Completing the square for a soft Coulomb potential on the line

(a) A particle on the line has H = −d²/dx² + V with V = −2/√(1 + x²) (ħ²/2m = 1). E₀ is its lowest energy among odd states. Bound E₀ from below by factorizing H, and from above by a trial state.
(b) As in (a), with V = −10/√(1 + x²).
(c) As in (a), with V = −16/√(1 + x²).

Bounds are rounded outwards (lower ones down, upper ones up). Gaps, and the percentages by which bounds miss, come from the rounded numbers as printed.

(a) Writing ψ = xf(|x|) makes f a radial function in 3 dimensions, with ∇²f = f″ + 2f′/x and weight x². Below, x stands for |x|. Put y = 1/√(1 + x²) ∈ (0, 1], so that y′ = −xy³, x² = 1/y² − 1 and V = −2y.

For real W(x), integrating ‖f′ + Wf‖² by parts gives H = A†A + U, with A = d/dx + W and U = V + div W − W², where div W = W′ + 2W/x. As A†A ≥ 0, E₀ ≥ inf U, and a number lies under U if the difference can be written with no negative term.

With W = axy, U = −a² + (2a − 2)y + a²y² + ay³, and inf U is largest near a = 0.628. For W = 2xy/3,
  div W = 4y/3 + 2y³/3 and W² = 4/9 − 4y²/9
  U = −4/9 − 2y/3 + 4y²/9 + 2y³/3
  U + 3/5 = 7/45 − 2y/3 + 4y²/9 + 2y³/3 = (2/3)y(y − 1/3)² + (8/9)(y − 5/12)² + 1/810 ≥ 0
so E₀ ≥ −3/5 = −0.6.

Upper bound. The mean energy of any trial state is at least E₀. Take f = φ = y², so that f′/φ = −2xy². Averaging over the normalized φ², ⟨yⁿ⁺²⟩/⟨yⁿ⟩ = (n + 1)/(n + 4) and ⟨y⟩ = 4/(3π) (a ratio of beta functions), so ⟨y⟩ = 4/(3π), ⟨y²⟩ = 1/4 and ⟨y⁴⟩ = 1/8. Then
  kinetic = ⟨4y² − 4y⁴⟩ = 1 − 1/2 = 1/2
  potential = ⟨−2y⟩ = −8/(3π)
and E₀ ≤ 1/2 − 8/(3π) < −0.348.

So −0.600 ≤ E₀ ≤ −0.348, a gap of 46% of the binding energy. Numerically (uncertified) E₀ ≈ −0.5498. On the same scale the lower bound misses it by 9.1%, and the upper by 37%. In the numerical state, ⟨A†A⟩ makes up 6% of E₀ + 3/5 and ⟨U + 3/5⟩ the other 94%.

(b) Put y = 1/√(1 + x²) ∈ (0, 1], so that y′ = −xy³, x² = 1/y² − 1 and V = −10y.

With W = axy, U = −a² + (2a − 10)y + a²y² + ay³, and inf U is largest near a = 1.71. For W = 5xy/3,
  div W = 10y/3 + 5y³/3 and W² = 25/9 − 25y²/9
  U = −25/9 − 20y/3 + 25y²/9 + 5y³/3
  U + 83/15 = 124/45 − 20y/3 + 25y²/9 + 5y³/3 = (5/3)y(y − 2/3)² + 5(y − 20/27)² + 44/3645 ≥ 0
so E₀ ≥ −83/15 > −5.54.

Upper bound. Take f = φ = y³, so that f′/φ = −3xy². Averaging over the normalized φ², ⟨yⁿ⁺²⟩/⟨yⁿ⟩ = (n + 3)/(n + 6) and ⟨y⟩ = 32/(15π) (a ratio of beta functions), so ⟨y⟩ = 32/(15π), ⟨y²⟩ = 1/2 and ⟨y⁴⟩ = 5/16. Then
  kinetic = ⟨9y² − 9y⁴⟩ = 9/2 − 45/16 = 27/16
  potential = ⟨−10y⟩ = −64/(3π)
and E₀ ≤ 27/16 − 64/(3π) < −5.10.

So −5.54 ≤ E₀ ≤ −5.10, a gap of 9.5% of the height above the bottom of the well (4.65). Numerically (uncertified) E₀ ≈ −5.354. On the same scale the lower bound misses it by 4.0%, and the upper by 5.5%. In the numerical state, ⟨A†A⟩ makes up 5% of E₀ + 83/15 and ⟨U + 83/15⟩ the other 95%.

(c) Put y = 1/√(1 + x²) ∈ (0, 1], so that y′ = −xy³, x² = 1/y² − 1 and V = −16y.

With W = axy, U = −a² + (2a − 16)y + a²y² + ay³, and inf U is largest near a = 2.25. For W = 7xy/3,
  div W = 14y/3 + 7y³/3 and W² = 49/9 − 49y²/9
  U = −49/9 − 34y/3 + 49y²/9 + 7y³/3
  U + 119/12 = 161/36 − 34y/3 + 49y²/9 + 7y³/3 = (y − 2/3)²(17/81 + 7y/3) + (676/81)(y − 113/156)² ≥ 0
so E₀ ≥ −119/12 > −9.92.

Upper bound. Take f = φ = y⁴, so that f′/φ = −4xy². Averaging over the normalized φ², ⟨yⁿ⁺²⟩/⟨yⁿ⟩ = (n + 5)/(n + 8) and ⟨y⟩ = 256/(105π) (a ratio of beta functions), so ⟨y⟩ = 256/(105π), ⟨y²⟩ = 5/8 and ⟨y⁴⟩ = 7/16. Then
  kinetic = ⟨16y² − 16y⁴⟩ = 10 − 7 = 3
  potential = ⟨−16y⟩ = −4096/(105π)
and E₀ ≤ 3 − 4096/(105π) < −9.41.

So −9.92 ≤ E₀ ≤ −9.41, a gap of 8.1% of the height above the bottom of the well (6.30). Numerically (uncertified) E₀ ≈ −9.697. On the same scale the lower bound misses it by 3.5%, and the upper by 4.6%. In the numerical state, ⟨A†A⟩ makes up 2% of E₀ + 119/12 and ⟨U + 119/12⟩ the other 98%.